19 free fermions in a polyomino of 16 squares

· · · A · ·
· B · C · ·
D E F G H ·
I J K · L M
N O P · · ·

A to P are unit squares. Spinless fermions fill the lowest 19 levels λₙ of the continuum −∇² in their union, which has hard walls. Bound each level and the total energy. Which level is sin πx sin πy?

Bounds are rounded outwards (lower ones down, upper ones up). Gaps and percentages come from the printed bounds.

With area 16, the Li–Yau bound on the sum is 2π×19²/16 ≥ 141.7. Cutting the region into rectangles, and freeing each side that isn't entirely wall, lowers every level. A rectangle's levels are π² times the sum of (half-waves/length)² along x and y:

piece | size | hard on | levels/π²
AC | 1×2 | left, right, top | 1 + (1/4)² = 17/16; 1 + (3/4)² = 25/16; too high: 1 + (5/4)² = 41/16
B | 1×1 | left, right, top | 1 + (1/2)² = 5/4; too high: 1 + (3/2)² = 13/4
DEFGH | 5×1 | left, right | (1/5)² + 0 = 1/25; (2/5)² + 0 = 4/25; (3/5)² + 0 = 9/25; (4/5)² + 0 = 16/25; 1 + 0 = 1; (1/5)² + 1 = 26/25; (2/5)² + 1 = 29/25; (3/5)² + 1 = 34/25; (6/5)² + 0 = 36/25; too high: (4/5)² + 1 = 41/25
IJKNOP | 3×2 | left, right, bottom | (1/3)² + (1/4)² = 25/144; (2/3)² + (1/4)² = 73/144; (1/3)² + (3/4)² = 97/144; (2/3)² + (3/4)² = 145/144; 1 + (1/4)² = 17/16; 1 + (3/4)² = 25/16; too high: (1/3)² + (5/4)² = 241/144
LM | 2×1 | left, right, bottom | (1/2)² + (1/2)² = 1/2; 1 + (1/2)² = 5/4; too high: (1/2)² + (3/2)² = 5/2

Hard partitions raise every level:

piece | size | levels/π²
AC | 1×2 | 1 + (1/2)² = 5/4; 1 + 1 = 2; too high: 1 + (3/2)² = 13/4
B | 1×1 | 1 + 1 = 2; too high: 1 + 2² = 5
DEFIJKNOP | 3×3 | (1/3)² + (1/3)² = 2/9; (1/3)² + (2/3)² = 5/9; (2/3)² + (1/3)² = 5/9; (2/3)² + (2/3)² = 8/9; (1/3)² + 1 = 10/9; 1 + (1/3)² = 10/9; (2/3)² + 1 = 13/9; 1 + (2/3)² = 13/9; (1/3)² + (4/3)² = 17/9; (4/3)² + (1/3)² = 17/9; 1 + 1 = 2; (2/3)² + (4/3)² = 20/9; (4/3)² + (2/3)² = 20/9; too high: 1 + (4/3)² = 25/9
GH, LM | 2×1 | (1/2)² + 1 = 5/4; 1 + 1 = 2; too high: (3/2)² + 1 = 13/4

Crouzeix–Raviart levels μₙ on triangles of diameter at most h give 1/λₙ ≤ 1/μₙ + (0.1893h)² (Liu). This proves λ₂₁ ≥ 23.2, which lets the Lehmann–Goerisch method turn 20 piecewise polynomial Ritz functions into lower bounds. Level by level, there are four lower bounds and two upper ones:

n | ≥ cut | ≥ enclosing 6×5 box | ≥ Liu | ≥ Lehmann | ≤ Ritz | ≤ partitioned
1 | 0.39 | 0.66 | 2.07 | 2.08580 | 2.08581 | 2.20
2 | 1.57 | 1.49 | 4.96 | 5.01725 | 5.01727 | 5.49
3 | 1.71 | 1.85 | 5.32 | 5.35981 | 5.35983 | 5.49
4 | 3.55 | 2.67 | 7.25 | 7.41192 | 7.41200 | 8.78
5 | 4.93 | 2.86 | 8.41 | 8.52962 | 8.52967 | 10.97
6 | 5.00 | 3.82 | 9.35 | 9.51359 | 9.51366 | 10.97
7 | 6.31 | 4.04 | 9.48 | 9.61526 | 9.61532 | 12.34
8 | 6.64 | 4.64 | 10.63 | 10.74906 | 10.74911 | 12.34
9 | 9.86 | 4.78 | 11.96 | 12.09894 | 12.09900 | 12.34
10 | 9.93 | 5.96 | 12.53 | 12.71898 | 12.71906 | 14.26
11 | 10.26 | 6.02 | 13.59 | 13.79038 | 13.79047 | 14.26
12 | 10.48 | 6.59 | 14.03 | 14.25006 | 14.25014 | 18.65
13 | 10.48 | 7.24 | 14.60 | 14.83195 | 14.83207 | 18.65
14 | 11.44 | 7.41 | 16.88 | 17.18376 | 17.18408 | 19.74
15 | 12.33 | 7.93 | 17.67 | 17.98090 | 17.98097 | 19.74
16 | 12.33 | 8.43 | 18.47 | 18.75833 | 18.75930 | 19.74
17 | 13.42 | 8.78 | 18.69 | 18.99302 | 18.99388 | 19.74
18 | 14.21 | 10.14 | 19.35 | 19.73918 | 19.73922 | 19.74
19 | 15.42 | 10.26 | 20.56 | 20.98858 | 20.99090 | 21.94

Below, bracketing sums the cut and partitioned columns, and the finer Liu row and the last row sum theirs. The other rows are separate runs. Rows with a polynomial degree use Lehmann–Goerisch and Ritz, on meshes that are plain or graded towards the re-entrant corners. Liu's totals are compared with the last upper bound.

method | size | total ≥ | total ≤ | gap/upper | time
bracketing | 5 and 5 pieces | 160 | 268 | 40% | –
Liu, h = 0.50 | 358 edges | 194.3 | – | 19% | 50 ms
Liu, h = 0.13 | 6040 edges | 235.8 | – | 1.6% | 0.7 s
degree 2 | 103 functions | no bound, as Ritz value 20 is 24.61 | 260.5 | – | 6 ms
degree 3 | 250 functions | 233.1 | 241.1 | 3.3% | 30 ms
degree 3, graded | 964 functions | 237.1 | 240.2 | 1.3% | 80 ms
degree 5, graded | 4796 functions | 239.6163 | 239.6218 | 0.0023% | 0.4 s

The function sin πx sin πy vanishes on every grid line, so 2π² = 19.739… is an exact level. Only the enclosure of λ₁₈ contains it, so it is that level, and simple. It has 16 nodal domains, where Courant's theorem allows 18.